One proton and five neutrons in the 0f7/2 shell with a Gaussian force: bounds on the lowest I = 2, T = 2 level

One proton and five neutrons occupy one j = 7/2 orbit, a finite basis of 16 states, as in the simplest model of ⁴⁶Sc on a ⁴⁰Ca core. In MeV,
H = −2 n₀ − 0.86 n₁ − 1.14 n₂ − 1.54 n₃ − 0.11 n₄ − 2.29 n₅ + 0.96 n₆ − 4.69 n₇,
where n_J counts the pairs of angular momentum J = 0, …, 7 (isospin 1 for even J, 0 for odd). The pair energies come, scaled and rounded, from an attraction ∝ exp(−r²/μ²) in even partial waves, and a repulsion half as strong in odd ones, with μ = 2 in units of the oscillator length. Bound E, the lowest of the four levels with total spin I = 2 and isospin T = 2.

Bounds are rounded outwards (lower ones down, upper ones up), and the certificate's collected terms down. Gaps and percentages come from the printed numbers.

⟨H⟩ depends only on the mean n_J ≥ 0, so minimizing it under any conditions that every state obeys bounds E from below. There are 6·5/2 = 15 pairs, so E ≥ 15·(−4.69) = −70.35. Written as a sum over pairs, T² fixes Y = n₀ + n₂ + n₄ + n₆ at T(T + 1)/2 + 3·6·4/8 = 12. Likewise I² fixes X = 2 n₁ + 6 n₂ + 12 n₃ + 20 n₄ + 30 n₅ + 42 n₆ + 56 n₇ at I(I + 1) + 6·4·j(j + 1) = 6 + 378 = 384. These sum rules give −22.85, at n₀ = 48/7, n₆ = 36/7 and n₇ = 3.

The square of the rank-k multipole operator (k = 2, …, 7) can't be negative. Recoupled into pairs, it is G_k = 6 + 2 Σ R_k(J) n_J ≥ 0, with R_k(J) = −8(−1)^J{7/2 7/2 J; 7/2 7/2 k} (a 6j symbol). The isovector one (k ≥ 1) is G′_k = 18 + 2 (Σ_(J even) − 3 Σ_(J odd)) R_k(J) n_J ≥ 0. The SO(5) quasi-spin Casimir gives n₀ = [(6 − v)(16 − v)/4 + t(t + 1) − 6]/8 at seniority v and reduced isospin t. State counting allows (v, t) = (2, 1), (4, 2) and (4, 1), with n₀ = 5/4, 3/4 and 1/4, so 1/4 ≤ n₀ ≤ 5/4.

Of these 15 inequalities the minimum violates six. Each step imposes the violated one that raises the bound most. Only the closest runners-up are named, and bounds come from the unrounded minima.
1. G₇ = 6 − (12870 n₀ − 10010 n₁ + 6006 n₂ − 2730 n₃ + 910 n₄ − 210 n₅ + 30 n₆ − 2 n₇)/6435 is −7.74 there. Imposing G₇ ≥ 0 gives E ≥ −18.76, at n₀ ≈ 2.40, n₄ ≈ 8.52, n₆ ≈ 1.09 and n₇ = 3. In its place, G′₁ (which was −6.3) would give −19.35, n₀ ≤ 5/4 would give −19.99 and G₃ (which was −12) would give −20.51.
2. G′₁ = 18 − (126 n₀ − 354 n₁ + 102 n₂ − 234 n₃ + 46 n₄ − 18 n₅ − 42 n₆ + 294 n₇)/63 is −6.29 there. Imposing G′₁ ≥ 0 gives E ≥ −16.26, at n₀ ≈ 2.90, n₁ = 11/24, n₄ ≈ 6.44, n₆ ≈ 2.67 and n₇ = 61/24. In its place, n₀ ≤ 5/4 would give −18.69 and G₅ (which was −6.6) would give −18.70.
3. Imposing n₀ ≤ 5/4 gives E ≥ −16.16, at n₀ = 5/4, n₁ = 11/24, n₂ ≈ 4.05, n₄ ≈ 2.96, n₆ ≈ 3.75 and n₇ = 61/24. In its place, G₅ (which was −6.2) would give −16.20.
Now all 15 hold. For a certificate, subtract the conditions with rounded multipliers, collect terms, and give all 15 pairs the lowest coefficient:
H ≥ H − 0.4952 G₇ − 0.4025 G′₁ − 0.0584 (5/4 − n₀) − 3.786 (Y − 12) − 0.02 (X − 384)
≥ 42.8228 − 3.9322 n₀ − 3.9320 n₁ − 3.9322 n₂ − 3.4851 n₃ − 3.9321 n₄ − 3.0212 n₅ − 3.9321 n₆ − 3.9319 n₇
≥ 42.8228 − 15·3.9322 ≥ −16.17. The unrounded certificate, which isn't printed, proves the stronger −16.16.
Leaving out one group at a time, the linear program falls to −18.69 without the G′_k, to −16.79 without the odd-rank G_k and to −16.20 without seniority, and can spare the even-rank G_k.

Trial states in this sector bound E from above. One of greatest G₂, with n_J ≈ 0.78, 0.22, 3.02, 1.09, 3.50, 0.38, 4.70, 1.31, gives E ≤ −9.78. The best I = 2, T = 2 vector in 38 determinants (30 ms), with n_J ≈ 0.62, 0.27, 2.86, 1.05, 4.21, 0.22, 4.31, 1.46, gives E ≤ −10.00. The best vector's excess of 6.17 MeV over −16.17 comes from the certificate's terms (multiplier times value in the unrounded state), led by 0.4025·10.6 for G′₁ (69%), 0.4952·2.36 for G₇ (19%), 0.4471·1.05 for n₃ (8%) and 0.911·0.220 for n₅ (3%).

For O of the form a†a†a† (T1) or a†a†a (T2), the three-body terms of O†O + OO† ≥ 0 cancel, which leaves 37 matrix conditions on the n_J, of size ≤ 8. Step 3 violates eight, above all T2 at rank 9/2 and isospin 1/2. That one implies −45 n₀ + 147 n₁ − 30 n₂ + 158 n₃ + n₄ + 68 n₅ + 31 n₆ − 58 n₇ ≥ 0, where step 3 has −139, and this cut alone gives −13.98. With all 37, a minimum (uncertified) has n_J ≈ 1.25, 0.43, 3.43, 0.55, 2.93, 0.00, 4.39, 2.02.
conditions | E ≥ | gap | time
sum rules | −22.85 | 227% | <1 ms
linear program | −16.16 | 109% | 2 ms
+ T1 | −16.16 | 109% | 30 ms
+ T2 | −13.19 | 56% | 70 ms
Gaps to the upper bound are shares of the 5.65 MeV spread of the pair energies. So −13.19 ≤ E ≤ −10.00 MeV, with the lower bound from the T2 row, whose own certificate isn't printed.

Nearby spins have these numbers of levels, two lower bounds and upper bound.
I | levels | linear program | + T1, T2 | E ≤
1 | 3 | −16.23 | −13.15 | −8.49
2 | 4 | −16.16 | −13.19 | −10.00
3 | 5 | −16.03 | −13.09 | −9.94
4 | 5 | −15.88 | −12.92 | −10.05
5 | 6 | −15.67 | −12.69 | −10.18
6 | 4 | −15.44 | −12.41 | −10.12
7 | 4 | −15.12 | −12.05 | −9.81
8 | 3 | −14.65 | −11.61 | −8.89
The lowest T = 2 level lies at or below −10.18. Run on all 11 possible spins, listed or not, the linear program excludes none. Adding T1 and T2 leaves I ≤ 9, the least bound among the rest being −10.09 at I = 10.